A sum of squares for free fermions on a graph of six sites and eleven bonds

The c are fermion operators, and n = c†c. There are N particles. Enclose the lowest eigenvalue E₀ of
  (a) H = −n₄ − n₅ − n₆ + (c†₁c₂ + c†₁c₃ + c†₂c₄ + c†₂c₅ + c†₂c₆ + c†₃c₄ + c†₃c₅ + c†₃c₆ + c†₄c₅ + c†₄c₆ + c†₅c₆ + h.c.); N = 2
  (b) H = −n₁ − (c†₁c₂ + c†₁c₃ + 3c†₂c₄ + 3c†₂c₅ + 3c†₂c₆ + 3c†₃c₄ + 3c†₃c₅ + 3c†₃c₆ + c†₄c₅ + c†₄c₆ + c†₅c₆ + h.c.); N = 4

Bounds are rounded outwards (lower ones down, upper ones up). Unless stated otherwise, percentages come from the rounded numbers as printed.

(a) The aim is to write the energy as a constant plus squares A†A, whose means cannot be negative. H is unchanged by complex conjugation and the site permutations (4 5 6), (2 3) and (4 5). Average the ground state over the group that these generate, and write ≃ between operators that then have equal means. Then H ≃ −3n₄ + 4c†₁c₂ + 12c†₂c₄ + 6c†₄c₅. Take
  A₁ = 5c₂ + 3c₄ + 3c₅ + 3c₆
    A₁†A₁ = 25n₂ + 9n₄ + 9n₅ + 9n₆ + (15c†₂c₄ + 15c†₂c₅ + 15c†₂c₆ + 9c†₄c₅ + 9c†₄c₆ + 9c†₅c₆ + h.c.) ≃ 25n₂ + 27n₄ + 90c†₂c₄ + 54c†₄c₅
  A₂ = 11c₁ + 9c₂ + c₃ + c₅
    A₂†A₂ = 121n₁ + 81n₂ + n₃ + n₅ + (99c†₁c₂ + 11c†₁c₃ + 11c†₁c₅ + 9c†₂c₃ + 9c†₂c₅ + c†₃c₅ + h.c.) ≃ 121n₁ + 82n₂ + n₄ + 220c†₁c₂ + 22c†₁c₄ + 18c†₂c₃ + 20c†₂c₄
  A₃ = 2c†₁ − 3c†₂ − 3c†₃ + c†₄ + 2c†₅ + 2c†₆
    A₃†A₃ = 31 − 4n₁ − 9n₂ − 9n₃ − n₄ − 4n₅ − 4n₆ + (6c†₁c₂ + 6c†₁c₃ − 2c†₁c₄ − 4c†₁c₅ − 4c†₁c₆ − 9c†₂c₃ + 3c†₂c₄ + 6c†₂c₅ + 6c†₂c₆ + 3c†₃c₄ + 6c†₃c₅ + 6c†₃c₆ − 2c†₄c₅ − 2c†₄c₆ − 4c†₅c₆ + h.c.) ≃ 31 − 4n₁ − 18n₂ − 9n₄ + 24c†₁c₂ − 20c†₁c₄ − 18c†₂c₃ + 60c†₂c₄ − 16c†₄c₅
  (Σn − 2) ≃ −2 + n₁ + 2n₂ + 3n₄, whose mean is 0
Let W = 7A₁†A₁ + A₂†A₂ + A₃†A₃ − 120(Σn − 2), and compare it with the energy term by term:
operator | coefficient in W | in 60H
c†₁c₂ | 220 + 24 = 244 | 240
c†₂c₄ | 7·90 + 20 + 60 = 710 | 720
c†₄c₅ | 7·54 − 16 = 362 | 360
n₄ | 7·27 + 1 − 9 − 120·3 = −179 | −180
n₂ | 7·25 + 82 − 18 − 120·2 = −1 | 0
n₁ | 121 − 4 − 120 = −3 | 0
c†₁c₄ | 22 − 20 = 2 | 0
c†₂c₃ | 18 − 18 = 0 | 0
1 | 31 − 120·(−2) = 271 | 0
So 60H ≃ W − 271 + 3n₁ + n₂ − n₄ − 4c†₁c₂ − 2c†₁c₄ + 10c†₂c₄ − 2c†₄c₅. As ⟨W⟩ ≥ 0 and products of n's have means in [0, 1] and the other terms in [−½, ½], E₀ ≥ (−271 − 1 − 2 − 1 − 5 − 1)/60 = −281/60 ≥ −4.6834.

For an upper bound, take the state (unnormalized; a ket lists its sites' occupations, and its own creation operators stand in the order of those sites):
  3|100100⟩ − 2|100010⟩ − |100001⟩ − 4|010100⟩ + 3|010010⟩ + |010001⟩ − 4|001100⟩ + 3|001010⟩ + |001001⟩ − 4|000110⟩ − 3|000101⟩ + |000011⟩ on sites 1, 2, 3, 4, 5 and 6, with ⟨c†₁c₂⟩ = ⟨c†₁c₃⟩ = −19/92, ⟨c†₂c₄⟩ = ⟨c†₂c₅⟩ = ⟨c†₂c₆⟩ = ⟨c†₃c₄⟩ = ⟨c†₃c₅⟩ = ⟨c†₃c₆⟩ = −15/92, ⟨c†₄c₅⟩ = −33/92, ⟨c†₄c₆⟩ = −7/92, ⟨c†₅c₆⟩ = 5/23, ⟨n₄⟩ = 33/46, ⟨n₅⟩ = 39/92, ⟨n₆⟩ = 13/92
This gives 4·(−19/92) + 12·(−15/92) + 2·(−33/92) + 2·(−7/92) + 2·(5/23) = −74/23 from the hopping and −33/46 − 39/92 − 13/92 = −59/46 from the site terms. So ⟨H⟩ = −9/2 = −4.5.

Hence −4.6834 ≤ E₀ ≤ −4.5, a gap of 5.7% of the energy that the trial state gains by hopping (3.217). Numerically (uncertified) E₀ ≈ −4.5079, so the lower bound has 96% of the slack. Of the unrounded lower bound's slack in the ground state, in shares rounded to add up, the squares in turn hold under 1%, 5%, 4%, and the leftover terms 91%.

(b) Average as before. Then H ≃ −n₁ − 4c†₁c₂ − 36c†₂c₄ − 6c†₄c₅. Take
  A₁ = 2c₁ − 7c₂ − 8c₃ + 5c₄ + 6c₅ + 5c₆
    A₁†A₁ = 4n₁ + 49n₂ + 64n₃ + 25n₄ + 36n₅ + 25n₆ − (14c†₁c₂ + 16c†₁c₃ − 10c†₁c₄ − 12c†₁c₅ − 10c†₁c₆ − 56c†₂c₃ + 35c†₂c₄ + 42c†₂c₅ + 35c†₂c₆ + 40c†₃c₄ + 48c†₃c₅ + 40c†₃c₆ − 30c†₄c₅ − 25c†₄c₆ − 30c†₅c₆ + h.c.) ≃ 4n₁ + 113n₂ + 86n₄ − 60c†₁c₂ + 64c†₁c₄ + 112c†₂c₃ − 480c†₂c₄ + 170c†₄c₅
  A₂ = c†₁ + 3c†₂ + 9c†₃ + 6c†₄ + 5c†₅ + 6c†₆
    A₂†A₂ = 188 − n₁ − 9n₂ − 81n₃ − 36n₄ − 25n₅ − 36n₆ − (3c†₁c₂ + 9c†₁c₃ + 6c†₁c₄ + 5c†₁c₅ + 6c†₁c₆ + 27c†₂c₃ + 18c†₂c₄ + 15c†₂c₅ + 18c†₂c₆ + 54c†₃c₄ + 45c†₃c₅ + 54c†₃c₆ + 30c†₄c₅ + 36c†₄c₆ + 30c†₅c₆ + h.c.) ≃ 188 − n₁ − 90n₂ − 97n₄ − 24c†₁c₂ − 34c†₁c₄ − 54c†₂c₃ − 408c†₂c₄ − 192c†₄c₅
  A₃ = 3c†₁ + c†₃
    A₃†A₃ = 10 − 9n₁ − n₃ − (3c†₁c₃ + h.c.) ≃ 10 − 9n₁ − n₂ − 6c†₁c₂
  (Σn − 4) ≃ −4 + n₁ + 2n₂ + 3n₄, whose mean is 0
Let W = A₁†A₁ + 2A₂†A₂ + 6A₃†A₃ + 36(Σn − 4):
operator | in W | in 36H
c†₁c₂ | −60 + 2·(−24) + 6·(−6) = −144 | −144
c†₂c₄ | −480 + 2·(−408) = −1296 | −1296
c†₄c₅ | 170 + 2·(−192) = −214 | −216
n₁ | 4 + 2·(−1) + 6·(−9) + 36 = −16 | −36
c†₁c₄ | 64 + 2·(−34) = −4 | 0
n₂ | 113 + 2·(−90) + 6·(−1) + 36·2 = −1 | 0
c†₂c₃ | 112 + 2·(−54) = 4 | 0
n₄ | 86 + 2·(−97) + 36·3 = 0 | 0
1 | 2·188 + 6·10 + 36·(−4) = 292 | 0
So 36H ≃ W − 292 − 20n₁ + n₂ + 4c†₁c₄ − 4c†₂c₃ − 2c†₄c₅. Thus E₀ ≥ (−292 − 20 − 2 − 2 − 1)/36 = −317/36 ≥ −8.8056.

For an upper bound, take the state:
  6|111100⟩ − 4|111010⟩ − 2|111001⟩ − 5|110110⟩ − 4|110101⟩ + |110011⟩ + 5|101110⟩ + 4|101101⟩ − |101011⟩ + |011110⟩ + |011101⟩ on sites 1, 2, 3, 4, 5 and 6, with ⟨c†₁c₂⟩ = ⟨c†₁c₃⟩ = 9/142, ⟨c†₂c₄⟩ = ⟨c†₂c₅⟩ = ⟨c†₂c₆⟩ = ⟨c†₃c₄⟩ = ⟨c†₃c₅⟩ = ⟨c†₃c₆⟩ = 14/71, ⟨c†₄c₅⟩ = −16/71, ⟨c†₄c₆⟩ = −1/71, ⟨c†₅c₆⟩ = 49/142, ⟨n₁⟩ = 70/71
This gives −4·(9/142) − 36·(14/71) − 2·(−16/71) − 2·(−1/71) − 2·(49/142) = −537/71 from the hopping and −70/71 from the site terms. So ⟨H⟩ = −607/71 ≤ −8.5492.

Hence −8.8056 ≤ E₀ ≤ −8.5492, a gap of 3.4% of the energy that the trial state gains by hopping (7.563). Numerically E₀ ≈ −8.5673, so the lower bound has 93% of the slack. The squares hold 10%, 8%, 1%, and the leftover terms 81%.